An exciton in a polarizable monolayer in a magnetic field

The Rytova–Keldysh attraction with screening length r₀ = 2 is v = ∫₀^∞ e^(−t) dt/√(r² + 4t²). In excitonic units the relative motion in the continuum plane has H = −½∇² + V, with V = −v + 0.0000125r² for equal masses and zero pseudomomentum in a field B = 0.01. Enclose E, the lowest level with angular momentum m = 0.

Bounds are rounded outwards (lower ones down, upper ones up), and coefficients so as to lower each tangent and raise the parabola. Gaps and percentages come from the printed numbers.

Near 0, v ≈ 0.5 ln(2.246/r) + 0.25r, and far out v ≈ 1/r − 4/r³. Since V ≥ −1/r, the Coulomb level with no nodes, n = 1/2, gives E ≥ −1²/(2·0.5²) = −2. V is convex in 1/r, so it lies above its tangent at r = 0.82, −0.2956 − 0.3016/r. Hence E ≥ −0.2956 − 0.3016²/(2·0.5²) ≥ −0.4776. V is concave in r², so it lies below the parabola −0.5291 + 0.0382r² that touches at r = 1.9. Its frequency is ω = √0.0764, so E ≤ −0.5291 + ω ≤ −0.2526.

The positive function ψ = (r + 0.79)^(0.5767) exp(−0.83r) has
  Hψ/ψ = V − 0.34445 + 0.05/r + 0.843661/(r + 0.79) + 0.122058555/(r + 0.79)².
Interval arithmetic shows that this exceeds −0.381 everywhere, so by Barta's theorem E does too.
Some values, each from the unrounded v:
r | r·v | V | tangent | parabola | Hψ/ψ
0.05 | 0.0957 | −1.91 | −6.33 | −0.529 | −0.0816
0.2 | 0.251 | −1.25 | −1.80 | −0.528 | −0.373
0.4 | 0.379 | −0.949 | −1.05 | −0.523 | −0.373
0.8 | 0.538 | −0.672 | −0.673 | −0.505 | −0.375
1 | 0.592 | −0.592 | −0.597 | −0.491 | −0.377
2 | 0.755 | −0.377 | −0.446 | −0.376 | −0.379
4 | 0.881 | −0.220 | −0.371 | 0.0821 | −0.371
8 | 0.955 | −0.119 | −0.333 | 1.92 | −0.359

Temple's E ≥ ⟨H⟩ − variance/(ρ − ⟨H⟩) needs a floor ρ under all but one level of m = 0. The tangent at r = 3.3, with n = 3/2, gives −0.0502 − 0.6852²/(2·1.5²) ≥ −0.1546. That is used as ρ. The trial φ = (1 + r)exp(−r) has Hφ = (1 − 0.5r)exp(−r) + Vφ, so ⟨H⟩ ≈ 0.16667 − 0.54043 + 0.00004 = −0.37372, the first term being kinetic, with variance 0.00284. Subtracting 0.00284/0.219 gives E ≥ −0.387.

Lehmann's and Ritz's bounds from (1 + αr)exp(−αr), with a geometric sequence of α chosen afresh in each row. The moments (uncertified) are Ritz's, and the variance is that of the mixture with the highest Temple bound. Gaps are relative to the last ⟨v⟩.
functions | first α | ratio | ⟨r⟩ | ⟨v⟩ | variance | lower | upper | gap/⟨v⟩ | seconds, given the α
1 | 1 | – | 1.56 | 0.540 | 0.0028 | −0.387 | −0.373 | 0.026 | 0.03
2 | 0.88 | 3 | 1.70 | 0.521 | 6.0e-4 | −0.3768 | −0.3741 | 0.0051 | 0.02
3 | 0.88 | 2 | 1.65 | 0.528 | 3.6e-4 | −0.3760 | −0.3745 | 0.0028 | 0.02
5 | 0.9 | 2 | 1.64 | 0.530 | 2.5e-5 | −0.37467 | −0.37456 | 2.1e-4 | 0.03
8 | 0.9 | 2 | 1.64 | 0.530 | 7.3e-6 | −0.374592 | −0.374567 | 4.7e-5 | 0.04
12 | 0.9 | 1.5 | 1.63 | 0.530 | 3.5e-7 | −0.3745748 | −0.3745732 | 3.0e-6 | 0.1
17 | 0.6 | 1.5 | 1.63 | 0.530 | 1.3e-8 | −0.374573319 | −0.374573260 | 1.1e-7 | 0.08

So −0.374573319 ≤ E ≤ −0.374573260. Half of the variance comes from r < 0.091 with one function, and from r < 2.2e-4 with 17. Relative to ⟨v⟩, the earlier lower bounds fall short of the best upper one by 307% (Coulomb), 19% (tangent) and 1.2% (Barta).

Some low levels:
m, level | tangent | parabola | lower | upper
0, 1 | −0.4776 | −0.2526 | −0.37458 | −0.37457
1, 1 | −0.1546 | −0.1017 | −0.14131 | −0.14130
0, 2 | −0.1546 | −0.0506 | −0.10807 | −0.10804
2, 1 | −0.0707 | −0.0506 | −0.06759 | −0.06758
1, 2 | −0.0707 | −0.0271 | −0.05963 | −0.05962
0, 3 | −0.0707 | −0.0133 | −0.04827 | −0.04825
So 2p lies at least 0.0332 below 2s.